3-state Potts model on the checkerboard lattice, with J₁, J₂, J₃, J₄ and J₅

The infinite checkerboard lattice consists of the integer points (x, y) with x + y odd, with metric R² = x² + y². Only symmetries that also keep the grid of points with x and y both even count. Each site has one of 3 colours s, and H = Σ J δ(sᵢ, sⱼ), counting each pair once, with couplings labelled by symmetry class.

class | R² | example | pairs per site
1 | 2 | (1,0) to (0,1) | 2
2 | 4 | (−1,0) to (1,0) | 1
3 | 8 | (−1,0) to (1,2) | 2
4 | 10 | (3,0) to (0,1) | 4
5 | 16 | (−3,0) to (1,0) | 1

Bound the ground-state energy per site, E₀, for (J₁, J₂, J₃, J₄, J₅) = (3, −2, 1, −2, 1), (8, 1, −1, −1, 1) and (12, 5, 1, −11, −4).

With spatial averages P = ⟨δ(sᵢ, sⱼ)⟩, the energy per site is E = 2J₁P₁ + J₂P₂ + 2J₃P₃ + 4J₄P₄ + J₅P₅. An inequality that holds in every state of a small cluster can be averaged over all the cluster's symmetry images. That makes it a linear constraint on these moments in any configuration, periodic or not. Below, a, b, c, … are the values on a cluster's sites, in order, and brackets give the classes of their pairs. Each step adds a constraint that the last optimum violates, and minimizes E again. The steps were picked from a wider search, with the final certificate known.

For (3, −2, 1, −2, 1), E = 6P₁ − 2P₂ + 2P₃ − 8P₄ + P₅. Term by term, E ≥ −10 at the moments (P₁, P₂, P₃, P₄, P₅) = (0, 1, 0, 1, 0).
On the triangle a (0,−1), b (3,0), c (1,2) [bc in class 3; ab, ac in 4], weights −1, 1, 1 give ⟨Σ N²⟩ = 3 + 2P₃ − 4P₄ ≥ 1, or L₁ = 1 + P₃ − 2P₄ ≥ 0. Here N is the total weight of the sites of one colour, and 3 integers with a given sum have the least Σ N² when as equal as possible. It was −1 at the last optimum; now linear programming gives E ≥ −8 at (0, 1, 1, 1, 0).
On the triangle a (1,0), b (3,0), c (0,1) [ac in 1; ab in 2; bc in 4], weights 1, −1, 1 give ⟨Σ N²⟩ = 3 + 2P₁ − 2P₂ − 2P₄ ≥ 1, or L₂ = 1 + P₁ − P₂ − P₄ ≥ 0. It was −1; now E ≥ −6 at (0, 0, 1, 1, 0).
On (0,−1), (3,0), (0,1) [ac in 2; ab, bc in 4], weights 1, −1, 1 give ⟨Σ N²⟩ = 3 + 2P₂ − 4P₄ ≥ 1, or L₃ = 1 + P₂ − 2P₄ ≥ 0. It was −1; now E ≥ −16/3 at (0, 1/3, 1/3, 2/3, 0).
On a (0,−1), b (1,0), c (3,0), d (0,1) [ab, bd in 1; ad, bc in 2; ac, cd in 4], weights 1, 1, −1, 1 give ⟨Σ N²⟩ = 4 + 4P₁ − 4P₄ ≥ 1+1, or L₄ = 1 + 2P₁ − 2P₄ ≥ 0. It was −1/3; now E ≥ −5 at (0, 1/2, 0, 1/2, 0).
On a (−1,0), b (3,0), c (0,1), d (1,2) [ac, cd in 1; ad, bd in 3; bc in 4; ab in 5], unit weights give ⟨Σ N²⟩ = 4 + 4P₁ + 4P₃ + 2P₄ + 2P₅ ≥ 4+1+1, or L₅ = −1 + 2P₁ + 2P₃ + P₄ + P₅ ≥ 0. It was −1/2; now E ≥ −34/7 at (1/14, 1/2, 1/7, 4/7, 0).
On a (0,−1), b (−1,0), c (1,0), d (3,0), e (0,1), with [ab] for δ(a, b), add these lines, whose means follow the arrows:
  2([ac] + [ce]) + [ab] + [be] → 6P₁
  [ae] − 2[cd] → −P₂
  −([ad] + [de]) → −2P₄
  [bd] → P₅
Over 3⁵ states the least sum is −1, so L₆ = 1 + 6P₁ − P₂ − 2P₄ + P₅ ≥ 0. It was −3/14; now E ≥ −19/4 at (1/8, 1/2, 1/4, 5/8, 0).
The certificate is E + 19/4 = 2L₁ + (3/2)L₂ + (3/4)L₄ + (1/2)L₆ + (1/2)P₅, in which no term is negative. From above, a search of periodic cells suggests colour 1 at (1,−2), (0,1), (3,2), (0,3); colour 2 at (2,−1), (−1,0), (2,1), (1,4); otherwise colour 3, with periods (4,4), (4,−4) (16-site 2√2×2√2 cell). Per cell 4 of 32, 8 of 16, 8 of 32, 40 of 64 and 0 of 16 pairs are alike, which matches the optimum, so E₀ = −19/4.
Relative to the ordering energy (a uniformly random configuration’s energy minus this one’s), −1/3 + 19/4 = 53/12, the gap went 119%, 74%, 28%, 13%, 5.7%, 2.4%, 0, and dropping one constraint reopens it to 17% (L₁), 17% (L₂), 2.4% (L₄) or 2.4% (L₆). For general couplings the multipliers are 2J₃ on L₁, (−J₁ − 2J₂ − 2J₃ − 2J₄)/2 on L₂, (2J₂ − J₁ − 10J₃ − 10J₄)/4 on L₄, (J₁ + 2J₃ + 2J₄)/2 on L₆ and (2J₅ − J₁ − 2J₃ − 2J₄)/2 on P₅. Varying J₃ alone, the proof holds for 1/2 ≤ J₃ ≤ 13/10. Below 1/2 the structure is beaten by colour 1 where 3x + y ≡ 1, 3 mod 8; otherwise colour 2 (8-site cell), with moments (1/4, 1/2, 1/2, 3/4, 0).

For (8, 1, −1, −1, 1), E = 16P₁ + P₂ − 2P₃ − 4P₄ + P₅. With L₁ to L₆, E ≥ −4 at (0, 0, 1, 1/2, 0).
On (−2,−1), (1,0), (0,1) [bc in 1; ac in 3; ab in 4], weights −1, 1, 1 give ⟨Σ N²⟩ = 3 + 2P₁ − 2P₃ − 2P₄ ≥ 1, or L₇ = 1 + P₁ − P₃ − P₄ ≥ 0. It was −1/2; now E ≥ −3 at (0, 0, 1/2, 1/2, 0).
On the square a (0,−1), b (−1,0), c (1,0), d (0,1) [ab, ac, bd, cd in 1; ad, bc in 2], unit weights give ⟨Σ N²⟩ = 4 + 8P₁ + 4P₂ ≥ 4+1+1, or L₈ = −1 + 4P₁ + 2P₂ ≥ 0. It was −1; now E ≥ −2 at (0, 1/2, 3/4, 1/4, 0).
On a (0,−1), b (−1,0), c (1,0), d (0,1), e (2,1), f (1,2), add:
  3[ab] + 2([ac] + [bd] + [cd] + [ce] + [df]) + [ef] → 14P₁
  −([ae] + [bf]) → −2P₃
  −2([af] + [be]) → −4P₄
Over 3⁶ states the least sum is −2, so L₉ = 1 + 7P₁ − P₃ − 2P₄ ≥ 0. It was −1/4; now E ≥ −3/2 at (0, 1/2, 1, 0, 0).
The certificate is E + 3/2 = (1/2)L₈ + 2L₉ + P₅. Take colour 1 where 5x + y ≡ 1, 3 mod 12; colour 2 for 9, 11; otherwise colour 3 (12-site cell). Per cell 0 of 24, 6 of 12, 12 of 24, 12 of 48 and 0 of 12 pairs are alike, and the moments are (0, 1/2, 1/2, 1/4, 0), so E₀ = −3/2.
Relative to the ordering energy, 4 + 3/2 = 11/2, the gap went 45%, 27%, 9.1%, 0, and dropping one constraint reopens it to 9.1% (L₈) or 9.1% (L₉). The simpler choice of colour 1 where 3x + y ≡ 1 mod 8; colour 2 for 3; otherwise colour 3 (8-site cell) has moments (1/8, 1/4, 1/2, 5/8, 0), so the certificate's nonzero term is L₉ = 1/8, and it lies 2·(1/8) = 1/4 above the lower bound.

For (12, 5, 1, −11, −4), E = 24P₁ + 5P₂ + 2P₃ − 44P₄ − 4P₅. With L₁ to L₉, E ≥ −55/2 at (1/4, 1/2, 1/2, 3/4, 1).
On (−3,0), (1,0), (0,1) [bc in 1; ac in 4; ab in 5], weights −1, 1, 1 give ⟨Σ N²⟩ = 3 + 2P₁ − 2P₄ − 2P₅ ≥ 1, or L₁₀ = 1 + P₁ − P₄ − P₅ ≥ 0. It was −1/2; now E ≥ −51/2 at (1/4, 1/2, 1/2, 3/4, 1/2).
On a (0,−1), b (−1,0), c (3,0), d (2,1), e (1,2) [ab, cd, de in 1; ad, be, ce in 3; ac, ae, bd in 4; bc in 5], weights −1, −1, 1, 1, 1 give ⟨Σ N²⟩ = 5 + 6P₁ − 2P₃ − 6P₄ − 2P₅ ≥ 1, or L₁₁ = 2 + 3P₁ − P₃ − 3P₄ − P₅ ≥ 0. It was −1/2; now E ≥ −95/4 at (1/8, 1/4, 1/4, 5/8, 1/4).
On a (−3,0), b (1,0), c (−2,1), d (0,1), e (1,2) [ac, bd, de in 1; be, cd in a further class 2′, with R² = 4; ad, bc, ce in 4; ab in 5; ae in a further class 7, with R² = 20], weights −1, 1, −1, 1, 1 give ⟨Σ N²⟩ = 5 + 6P₁ − 6P₄ − 2P₅ − 2P₇ ≥ 1, or 2 + 3P₁ − 3P₄ − P₅ − P₇ ≥ 0. On a (2,−1), b (−1,0), c (1,0), d (3,2), e (0,3) [ac in 1; bc in 2; cd in 3; ab, ad, be, ce, de in 4; ae, bd in 7], weights −1, 1, 1, 1, −1 give ⟨Σ N²⟩ = 5 − 2P₁ + 2P₂ + 2P₃ − 10P₄ + 4P₇ ≥ 1, or 2 − P₁ + P₂ + P₃ − 5P₄ + 2P₇ ≥ 0. Adding these two with weights 2 and 1 cancels P₇ and leaves L₁₂ = 6 + 5P₁ + P₂ + P₃ − 11P₄ − 2P₅ ≥ 0. It was −1/4; now E ≥ −47/2 at (1/4, 1/2, 1/2, 3/4, 0).
The certificate is E + 47/2 = (5/2)L₃ + (11/2)L₄ + (1/2)L₇ + (5/2)L₁₂ + P₅. Take colour 1 where 3x + y ≡ 1, 3 mod 8; otherwise colour 2 (8-site cell). Per cell 4 of 16, 4 of 8, 8 of 16, 24 of 32 and 0 of 8 pairs are alike, which matches the optimum, so E₀ = −47/2.
Relative to the ordering energy, −17/3 + 47/2 = 107/6, the gap went 22%, 11%, 1.4%, 0, and dropping one constraint reopens it to 3.5% (L₃), 2.8% (L₄) or 1.4% (L₁₂). Dropping just L₇ costs nothing. As P₃ = 1/2 + (1/2)L₄ − L₇, any configuration within ε of E₀ has 1/2 − 2ε ≤ P₃ ≤ 1/2 + (1/11)ε.

The searches whose results were kept took 0.5 s.